Exactly solvable pieces for the spin-1/2 Heisenberg model on the tetragonal lattice, J = (1, 1/2)

Spins 1/2 sit on the infinite tetragonal lattice (square layers in a simple stack). Its 3D cell has one site (A), and A(1,0,0) is A shifted by (1,0,0) cells. Each cell's three bonds form two symmetry classes:
class 1, J₁ = 1: A–A(1,0,0), A–A(0,1,0) (in a layer, making sheets)
class 2, J₂ = 1/2: A–A(0,0,1) (between layers, making chains)
H = Σ J Sᵢ·Sⱼ counts each bond once, with ħ = 1. Bound the ground-state energy per site, e.

Decimal bounds are rounded outwards (lower ones down, upper ones up). Gaps and percentages come from the printed numbers.

Let cₖ be the mean of ⟨S·S⟩ over class k. The classes have 2 and 1 bonds per site, so e = 2c₁ + (1/2)c₂. An operator inequality on a small piece, averaged over its symmetry copies, constrains c₁ and c₂ in any state. Minimizing e under such constraints gives a lower bound. A piece's sites are numbered as listed, and a sum of spins shares its letter with its quantum number.

Single bonds allow −3/4 ≤ c₁, c₂ ≤ 1/4, so e ≥ −15/8, with the optimum c = (−3/4, −3/4).

Stars.
(a) On the four-arm star {A, A(1,0,0), A(−1,0,0), A(0,1,0), A(0,−1,0)}, K = S₂+S₃+S₄+S₅ and T = S₁+K give S₁·K = (1/2)T(T+1) − (1/2)K(K+1) − 3/8, with minimum −3/2 at (K, T) = (2, 3/2) (next −1 at (1, 1/2), then 0 at (0, 1/2)). Its four bonds of class 1 give 4c₁ ≥ −3/2, which the last optimum's −3 violates.
(b) On the six-arm star {A, A(1,0,0), A(−1,0,0), A(0,1,0), A(0,−1,0), A(0,0,1), A(0,0,−1)}, K = S₂+…+S₇ and T = S₁+K give S₁·K = (1/2)T(T+1) − (1/2)K(K+1) − 3/8, with minimum −2 at (K, T) = (3, 5/2) (next −3/2 at (2, 3/2), then −1 at (1, 1/2)). Its bonds 1–2, 1–3, 1–4, 1–5 (class 1) and 1–6, 1–7 (class 2) give 4c₁ + 2c₂ ≥ −2, which the last optimum's −9/2 violates.
By (a) and (b), e = (1/4)(4c₁) + (1/4)(4c₁ + 2c₂) ≥ −3/8 − 1/2 = −7/8, now at c = (−3/8, −1/4).

Complete multipartite pieces.
(c) On the square {A, A(1,1,0), A(1,0,0), A(0,1,0)} (opposite corners first), K = S₁+S₂, L = S₃+S₄ and T = K+L give K·L = (1/2)T(T+1) − (1/2)L(L+1) − (1/2)K(K+1), with minimum −2 at (K, L, T) = (1, 1, 0) (next −1 at (1, 1, 1)). Its four bonds of class 1 give 4c₁ ≥ −2, which the last optimum's −3/2 satisfies.
They gain nothing, as c = (−3/8, −1/4) still satisfies both inequalities kept for these pieces. The other is 2c₁ + 2c₂ ≥ −2, from equal weights on the square {A, A(1,0,1), A(1,0,0), A(0,0,1)} (opposite corners first).

Trial states give upper bounds.
Put A up, reversing with each step along the first, second or third axis. Then 2 of 2 and 1 of 1 bonds are antiparallel, so c = (−1/4, −1/4) and e ≤ −5/8 = −0.625.
On each antiparallel bond of class 1, with i up and j down, now apply exp(−2iθ SˣᵢSʸⱼ), and write s = sin θ, u = cos θ. These gates commute, and a partner of spin S shortens a site's mean spin by u^(2S). Summing 2S over a site's partners gives m = 4. With g = uᵐ⁻¹, a gated bond's ⟨S·S⟩ is multiplied by gᵢgⱼ + s(gᵢ + gⱼ), and any other's by u^(2S) for each partner that its ends don't share:
  c₁ = −(1/4)u⁶ − (1/2)su³
  c₂ = −(1/4)u⁸
At s = 0.22, c ≈ (−0.3175, −0.2050) and e ≤ −0.7375.

Each row keeps the pieces above it, except in the last column. Gaps run from the exact fractions above to the −0.7375 of the gated state, relative to its magnitude.
pieces added | inequalities kept for these pieces (the strongest for each left side) | e ≥ | gap | e ≥ from these and single bonds
single bonds | 4 | −1.8750 | 154% | −1.8750
stars | 6 | −0.8750 | 19% | −0.8750
complete multipartite pieces | 2 | −0.8750 | 19% | −1.2500
The last column also rests on:
  for complete multipartite pieces, e = (3/8)(4c₁) + (1/4)(2c₁ + 2c₂) ≥ −3/4 − 1/2 = −5/4
Of the inequalities kept in all rows together, four aren't printed above, as no bound in the table needs them.

So −0.8750 ≤ e ≤ −0.7375. The gated state leaves slack 0.2300 in (a) and 0.3200 in (b). Multiplied by 1/4 and 1/4, that is 42% and 58% of the gap of 0.1375. With e ≤ −0.7375, single bonds and the lettered inequalities force −0.375 ≤ c₁ ≤ −0.237; −0.525 ≤ c₂ ≤ 0.025.

Varying J₂ alone also uses:
  2c₁ + 2c₂ ≥ −3/2, from equal weights on the four-arm star {A, A(1,0,0), A(−1,0,0), A(0,0,1), A(0,0,−1)}
The bound is then a broken line:
J₂ | optimal c | e ≥
0 to 1 | (−3/8, −1/4) | −3/4 − (1/4)J₂
1 to 2 | (−1/4, −1/2) | −1/2 − (1/2)J₂